Bounds on ⟨p₁·p₂⟩ and ⟨1/r₁₂⟩ in the lowest S state of charges −1, −1, +2 with masses 2, 1, ∞

Particles 1, 2 and 3 have charges −1, −1, +2 and masses 2, 1, ∞, and move in continuous space. With ħ = 1,
H = p₁²/4 + p₂²/2 − 2/r₁ − 2/r₂ + 1/r₁₂,
where r₁ and r₂ are measured from particle 3.
The S sector has L = 0 and even parity. Enclose ⟨p₁·p₂⟩ and ⟨1/r₁₂⟩ in the lowest S state of the exact problem.

Bounds and intervals are rounded outwards (lower ends down, upper ends up). Percentages come from the printed bounds.

Let E(h) be the sector's lowest level for H + hO. The exact state of H is a trial function for it, so E(h) ≤ E(0) + h⟨O⟩, and for h > 0
(E(h) − E(0))/h ≤ ⟨O⟩ ≤ (E(0) − E(−h))/h.
Both sides need lower bounds on E(±h), but only an upper bound on E(0), which Rayleigh–Ritz gives. The lower bounds are Temple's E ≥ ⟨H⟩ − σ²/(ρ − ⟨H⟩), with σ² the variance of Lehmann's optimal function. The number ρ bounds the second level of H ± hO from below. It comes from a comparison atom with a fixed centre, by Bazley's projection, which replaces 1/r₁₂ by the inverse of the matrix of r₁₂ on a few hydrogenic states. If each energy is enclosed to within δ, then for small h the interval's width is about |E″|h + 2δ/h, and the two errors balance at h = √(2δ/|E″|).

O = p₁·p₂ in the S state. The functions are
ψ = P(Ω) exp(−4r₁ − 1.8r₂) + P(Ω − 1) exp(−6.8r₁ − 6.8r₂),
where each P(n) is any polynomial of degree n in r₁, r₂, r₁₂ (absent for n < 0).
h | ⟨O⟩ at Ω = 3 (30 terms, 0.3 s) | ⟨O⟩ at Ω = 4 (55 terms, 0.8 s) | ⟨O⟩ at Ω = 6 (140 terms, 7 s)
0.05 | [0.0, 1.2] | [0.12, 0.36] | [0.13, 0.25]
0.015 | [−0.04, 0.48] | [0.147, 0.239] | [0.171, 0.205]
0.005 | [−0.5, 0.9] | [0.10, 0.28] | [0.181, 0.195]
0.0015 | [−1.9, 2.3] | [−0.07, 0.45] | [0.181, 0.195]
0.0005 | [−6, 7] | [−0.6, 1.0] | [0.173, 0.203]
0.00015 | [−20, 21] | [−2.4, 2.7] | [0.141, 0.235]
At h = −0.0015, |p₁·p₂| ≤ (p₁² + p₂²)/2 gives H + hO ≥ 0.24925p₁² + 0.49925p₂² − 2/r₁ − 2/r₂ + 1/r₁₂. Without the repulsion its second level is 1s2s at −4.5128, and projecting on 7 states gives −4.1704, which rounds down to ρ = −4.171. The last column's entry at h = 0.0015 comes from E(−0.0015) ≥ −4.6310752, E(0) ≤ −4.6307836 and E(0.0015) ≥ −4.6305111, and the others likewise from bounds that aren't shown. The Ritz functions themselves give ⟨O⟩ = 0.188, 0.188 and 0.188, uncertified. Second differences of Ritz values give |E″| ≈ 2.1, so the balance predicts h ≈ 0.019 at Ω = 4 (δ = 3.7e-4) and h ≈ 0.0026 at Ω = 6 (δ = 7.0e-6), and is quoted only where it fits the table.

O = 1/r₁₂ in the S state.
h | ⟨O⟩ at Ω = 3 (30 terms, 0.3 s) | ⟨O⟩ at Ω = 4 (55 terms, 1 s) | ⟨O⟩ at Ω = 6 (140 terms, 7 s)
0.1 | [1.01, 1.15] | [1.047, 1.121] | [1.051, 1.117]
0.03 | [0.96, 1.19] | [1.062, 1.107] | [1.075, 1.095]
0.01 | [0.77, 1.39] | [1.043, 1.126] | [1.0811, 1.0890]
0.003 | [0.0, 2.1] | [0.95, 1.22] | [1.0817, 1.0884]
0.001 | [−2.0, 4.1] | [0.71, 1.46] | [1.077, 1.093]
0.0003 | [−9, 12] | [−0.2, 2.4] | [1.061, 1.109]
At h = −0.003, H + hO = 0.25p₁² + 0.5p₂² − 2/r₁ − 2/r₂ + 0.997/r₁₂. Without the repulsion its second level is 1s2s at −4.500, and projecting on 7 states gives −4.160, so ρ = −4.16. The last column's entry at h = 0.003 comes from E(−0.003) ≥ −4.6340487, E(0) ≤ −4.6307836 and E(0.003) ≥ −4.6275384, and the others likewise from bounds that aren't shown. The Ritz functions themselves give ⟨O⟩ = 1.0857, 1.0851 and 1.0851, uncertified. Second differences of Ritz values give |E″| ≈ 0.65, so the balance predicts h ≈ 0.096 at Ω = 3 (δ = 0.0030), h ≈ 0.034 at Ω = 4 (δ = 3.7e-4) and h ≈ 0.0046 at Ω = 6 (δ = 7.0e-6).

What follows, from the best two ends in each table.
0.181 ≤ ⟨p₁·p₂⟩ ≤ 0.195, a width of 7.4% of its midpoint. The two momenta are provably positively correlated.
1.0817 ≤ ⟨1/r₁₂⟩ ≤ 1.0884, a width of 0.62% of its midpoint. By Jensen's inequality ⟨r₁₂⟩ ≥ 0.918.